Two-electron density-matrix bounds for H₂NCl⁺, (11e, 9o)

The model geometry is planar C2v, with these bond lengths in Å: N–Cl 1.60; each N–H 1.03. Angle: H1–N–H2 121°. H is the Coulomb Hamiltonian of 11 electrons in the 9 natural orbitals of a ²B₁ CASSCF/cc-pVDZ solution, with 7 inner orbitals (5 a₁, 1 b₁, 1 b₂) kept full. This finite model is defined by its integrals in double precision, and its lower bounds say nothing about the continuum.

Orbitals (C2v labels; main atomic weights):
1 (b₂): Cl 3p
2 (b₁): π(N–Cl); Cl 3p 72%, N 2p 27%
3 (a₁): σ(N–Cl, N–H); N 2s 60%, H 1s 28%
4 (b₂): σ(N–H); N 2p 66%, H 1s 33%
5 (a₁): σ(N–Cl); N 2p 48%, Cl 3p 42%
6 (b₁): π*(N–Cl); N 2p 73%, Cl 3p 27%
7 (a₁): σ*(N–Cl); Cl 3p 49%, N 2p 27%
8 (b₂): σ*(N–H); H 1s 62%, N 2p 30%
9 (a₁): σ*(N–H); H 1s 60%, N 2s 20%

The determinant Φ with occupations |222221000⟩ and unpaired spins up lies at −514.7430 hartree. E is H's lowest doublet eigenvalue, in millihartree (mEh) from there, and −E will be called the correlation energy. How closely does each positivity condition bound E, and what does it forbid?

Energy bounds are rounded outwards (lower ones down, upper ones up). The gaps and percentages that follow come from the printed numbers, and are rounded down where marked ≥.

⟨H⟩ is linear in the one- and two-electron density matrices (the moments), so its minimum under conditions that every state obeys is a lower bound, here certified in interval arithmetic. The minimizing moments are called the optimum. With annihilators a, occupations n = a†a and their total N, ⟨B†B⟩ ≥ 0 for any linear combination B of monomials aa (D), a†a† (Q) or a†a (G). For aaa (T1) or a†aa (T2), the three-electron terms cancel in ⟨B†B + BB†⟩ ≥ 0. With S_z = S = 1/2, the sum rules are ⟨X(N↑ − 6)⟩ = ⟨X(N↓ − 5)⟩ = ⟨XS₊⟩ = 0 for X = 1 or a†a. They fix 15 ↑↑, 30 ↑↓ and 10 ↓↓ electron pairs, and 3, 12 and 6 hole pairs. The 1,367 distinct moments fill blocks of these sizes.
operators | A₁ | A₂ | B₁ | B₂
D, Q, ΔS_z = 0 | 29 | 12 | 16 | 24
D, Q, ΔS_z = ±1 | 10 | 6 | 8 | 12
G, ΔS_z = 0 | 58 | 24 | 32 | 48
G, ΔS_z = ±1 | 29 | 12 | 16 | 24
T1, ΔS_z = ±1/2 | 92 | 72 | 70 | 90
T1, ΔS_z = ±3/2 | 20 | 24 | 18 | 22
T2, ΔS_z = ±1/2 | 312 | 216 | 228 | 297
T2, ΔS_z = ±3/2 | 92 | 72 | 70 | 90

H couples Φ by V = 152 mEh to a function with occupations |212212100⟩ that lies Δ = 1092 above it, so those two alone reach about Δ/2 − √(V² + Δ²/4) = −21. Full CI (1,496 ²B₁ functions) gives a state Ψ with the leading weights |222221000⟩ 0.951, |212212100⟩ 0.013, |222201200⟩ 0.0073, |221121011⟩ 0.0050, |222021020⟩ 0.0042, |222111110⟩ 0.0020 and occupations 1.999, 1.983, 1.983, 1.976, 1.963, 1.015, 0.038, 0.021, 0.020. Ψ proves E ≤ −93.965 and is numerically exact, so a lower bound's gap to that is its own slack. Among cheaper upper bounds, CISD (118 functions) gives −90.0, CISDT (458 functions) gives −90.9 and CISDTQ (995 functions) gives −93.892, with excitations counted by orbital occupations.

In the ladder, Pauli caps each spin orbital at one electron. An eigenvalue is the least value of a condition's mean square over B with coefficients of norm 1, and the last column has those below −10⁻⁵ of the next two conditions, at each optimum.
conditions | E ≥ | gap | gap over −E | seconds | eigenvalues
D | −9046 | 8952.035 | 9527% | 1.1 | Q −4.3, G −23
D+Pauli | −7123 | 7029.035 | 7480% | 1.4 | Q −1.0, G −8.5
DQ | −519 | 425.035 | 452% | 1.6 | G −1.1, T1 −0.21
DG | −114.7 | 20.735 | 22% | 2.4 | Q −0.022, T1 −0.019
DQG | −107.08 | 13.115 | 14% | 2.5 | T1 −0.0074, T2 −0.012
DQG+T1 | −98.47 | 4.505 | 4.8% | 4.5 | T2 −0.0026
DQG+T2 | −94.351 | 0.386 | 0.41% | 33 | –
DQG+T1+T2 | −94.351 | 0.386 | 0.41% | 35 | –

D alone lets orbital 3 [σ(N–Cl, N–H)] hold 4.70 electrons, and Pauli closes 21% of the D gap.

The D+Pauli optimum violates Q, for example on orbitals 1 [Cl 3p] and 2 [π(N–Cl)]. For B = a†₁↑a†₂↑, B†B = (1−n₁↑)(1−n₂↑) = 1 − n₁↑ − n₂↑ + n₁↑n₂↑ has the rounded mean 0.000 in Ψ, but −0.996 in that optimum. In all, Q closes 94% of the D+Pauli gap. Imposing this inequality alone gives E ≥ −7087, or 0.5% of the gain from Q. All of Q on these 2 orbitals gives E ≥ −6814, or 4.7% of that gain.

The DQ optimum violates G, for example on orbitals 7 [σ*(N–Cl)] and 9 [σ*(N–H)]. For B = a†₇↑a₉↓, B†B = (1−n₇↑)n₉↓ = n₉↓ − n₇↑n₉↓ has the mean 0.008 in Ψ, but −0.117 in that optimum. In all, G closes 97% of the DQ gap. Imposing this inequality alone gives E ≥ −515, or 1.0% of the gain from G. All of G on these 2 orbitals gives E ≥ −512, or 1.7% of that gain.

The DG optimum violates Q, for example on orbitals 5 [σ(N–Cl)] and 7 [σ*(N–Cl)]. Take B₁ = a†₇↑a†₇↓ and B₂ = a†₅↑a†₅↓.
rounded mean of | Ψ | DG
B₁†B₁ = (1−n₇↑)(1−n₇↓) = 1 − n₇↑ − n₇↓ + n₇↑n₇↓ | 0.971 | 0.960
B₂†B₂ = (1−n₅↑)(1−n₅↓) = 1 − n₅↑ − n₅↓ + n₅↑n₅↓ | 0.008 | 0.005
B₁†B₂ = a₇↓a₇↑a†₅↑a†₅↓ = a†₅↑a†₅↓a₇↓a₇↑ | −0.085 | −0.100
In the last column the cross term's size exceeds the Cauchy–Schwarz limit √(0.960×0.005) = 0.069. For B = B₁ + 7B₂, ⟨B†B⟩ = 0.960 + 49×0.005 − 14×0.100 = −0.195, against 0.173 in Ψ. In all, Q closes 37% of the DG gap. Imposing this 2×2 block alone gives E ≥ −114.3, or 5.2% of the gain from Q. All of Q on these 2 orbitals gives E ≥ −113.72, or 13% of that gain.

The DQG optimum violates T1, for example on orbitals 4 [σ(N–H)] and 8, 9 [σ*(N–H)]. Take B₁ = a₉↓a₉↑a₈↑ and B₂ = a₈↑a₄↓a₄↑ (braces are anticommutators).
rounded mean of | Ψ | DQG
{B₁†, B₁} = n₈↑n₉↑n₉↓ + (1−n₈↑)(1−n₉↑)(1−n₉↓) = 1 − n₈↑ − n₉↑ − n₉↓ + n₈↑n₉↑ + n₈↑n₉↓ + n₉↑n₉↓ | 0.9769 | 0.9819
{B₂†, B₂} = n₄↑n₄↓n₈↑ + (1−n₄↑)(1−n₄↓)(1−n₈↑) | 0.0023 | 0.0006
{B₁†, B₂} = [n₈↑ + (1−n₈↑)]a†₉↑a†₉↓a₄↓a₄↑ = a†₉↑a†₉↓a₄↓a₄↑ | −0.0375 | −0.0537
In the last column the cross term's size exceeds the Cauchy–Schwarz limit √(0.9819×0.0006) = 0.0243. For B = B₁ + 12B₂, ⟨B†B + BB†⟩ = 0.9819 + 144×0.0006 − 24×0.0537 = −0.2205, against 0.4081 in Ψ. In all, T1 closes 66% of the DQG gap. Imposing this 2×2 block alone gives E ≥ −106.95, or 1.5% of the gain from T1. All of T1 on these 3 orbitals gives E ≥ −106.92, or 1.9% of that gain.

The DQG optimum violates T2, for example on orbitals 3 [σ(N–Cl, N–H)], 5 [σ(N–Cl)], 7 [σ*(N–Cl)] and 9 [σ*(N–H)]. Take B₁ = a†₉↑a₅↓a₃↓, B₂ = a†₃↑a₉↓a₃↓ and B₃ = a†₃↑a₇↓a₅↓.
rounded mean of | Ψ | DQG
{B₁†, B₁} = n₃↓n₅↓(1−n₉↑) + (1−n₃↓)(1−n₅↓)n₉↑ = n₉↑ + n₃↓n₅↓ − n₃↓n₉↑ − n₅↓n₉↑ | 0.9685 | 0.9763
{B₂†, B₂} = (1−n₃↑)n₃↓n₉↓ + n₃↑(1−n₃↓)(1−n₉↓) | 0.0048 | 0.0009
{B₃†, B₃} = (1−n₃↑)n₅↓n₇↓ + n₃↑(1−n₅↓)(1−n₇↓) | 0.0023 | 0.0009
{B₁†, B₂} = −[n₃↓ + (1−n₃↓)]a†₃↑a†₅↓a₉↓a₉↑ = −a†₃↑a†₅↓a₉↓a₉↑ | 0.0229 | 0.0383
{B₁†, B₃} = −[n₅↓ + (1−n₅↓)]a†₃↑a†₃↓a₉↑a₇↓ = −a†₃↑a†₃↓a₉↑a₇↓ | 0.0029 | −0.0244
{B₂†, B₃} = [(1−n₃↑) + n₃↑]a†₃↓a†₉↓a₇↓a₅↓ = a†₃↓a†₉↓a₇↓a₅↓ | 0.0006 | 0.0010
For B = B₁ − 11B₂ + 9B₃, the last column gives ⟨B†B + BB†⟩ = 0.9763 + 121×0.0009 + 81×0.0009 − 22×0.0383 − 18×0.0244 − 198×0.0010 = −0.3217, against 1.1652 in Ψ. In all, T2 closes 97% of the DQG gap. Imposing this 3×3 block alone gives E ≥ −106.98, or 0.8% of the gain from T2. All of T2 on these 4 orbitals gives E ≥ −105.22, or 15% of that gain.

The DQG+T1 optimum violates T2, for example on orbitals 1 [Cl 3p], 4 [σ(N–H)] and 8 [σ*(N–H)]. Take B₁ = a†₄↓a₈↑a₁↑ and B₂ = a†₁↓a₈↑a₁↑.
rounded mean of | Ψ | DQG+T1
{B₁†, B₁} = n₁↑(1−n₄↓)n₈↑ + (1−n₁↑)n₄↓(1−n₈↑) = n₄↓ − n₁↑n₄↓ + n₁↑n₈↑ − n₄↓n₈↑ | 0.00647 | 0.00776
{B₂†, B₂} = n₁↑(1−n₁↓)n₈↑ + (1−n₁↑)n₁↓(1−n₈↑) | 0.00004 | −0.00002
{B₁†, B₂} = −[n₁↑n₈↑ − (1−n₁↑)(1−n₈↑)]a†₁↓a₄↓ = (1 − n₁↑ − n₈↑)a†₁↓a₄↓ | −0.00013 | −0.00071
The last column's −0.00002 for B₂ is already impossible, and the cross term makes it worse. For B = B₁ + 7B₂, ⟨B†B + BB†⟩ = 0.00776 − 49×0.00002 − 14×0.00071 = −0.00316, against 0.00661 in Ψ. In all, T2 closes 91% of the DQG+T1 gap. Imposing this 2×2 block alone gains next to nothing. All of T2 on these 3 orbitals gains next to nothing.

The optima's moments, here and above, are uncertified. In this selection, n with no arrow counts both spins, and S is an orbital's spin.
rounded mean of | Ψ | DQG+T1+T2 | DQG+T1 | DQG | DQ
n₁ | 1.999 | 1.999 | 1.996 | 1.996 | 1.800
n₂ | 1.983 | 1.983 | 1.981 | 1.977 | 1.851
n₃ | 1.983 | 1.983 | 1.982 | 1.979 | 1.849
n₄ | 1.976 | 1.976 | 1.974 | 1.973 | 1.818
n₅ | 1.963 | 1.963 | 1.960 | 1.959 | 1.823
n₆ | 1.015 | 1.016 | 1.019 | 1.018 | 1.214
n₇ | 0.038 | 0.039 | 0.043 | 0.048 | 0.286
n₈ | 0.021 | 0.022 | 0.023 | 0.025 | 0.178
n₉ | 0.020 | 0.020 | 0.022 | 0.024 | 0.180
a†₇↑a†₇↓a₅↓a₅↑ | −0.085 | −0.086 | −0.088 | −0.091 | −0.209
a†₈↑a†₈↓a₄↓a₄↑ | −0.066 | −0.066 | −0.069 | −0.068 | −0.261
a†₉↑a†₉↓a₃↓a₃↑ | −0.041 | −0.041 | −0.042 | −0.043 | −0.150
S₅·S₇ | −0.012 | −0.011 | −0.012 | −0.014 | −0.001
S₄·S₈ | −0.004 | −0.004 | −0.004 | −0.005 | 0.007

So −94.351 ≤ E ≤ −93.965. CISD provably holds at least 90.0/107.08 ≥ 84.0% of the correlation energy by DQG, and 90.0/94.351 ≥ 95.3% by DQG+T1+T2.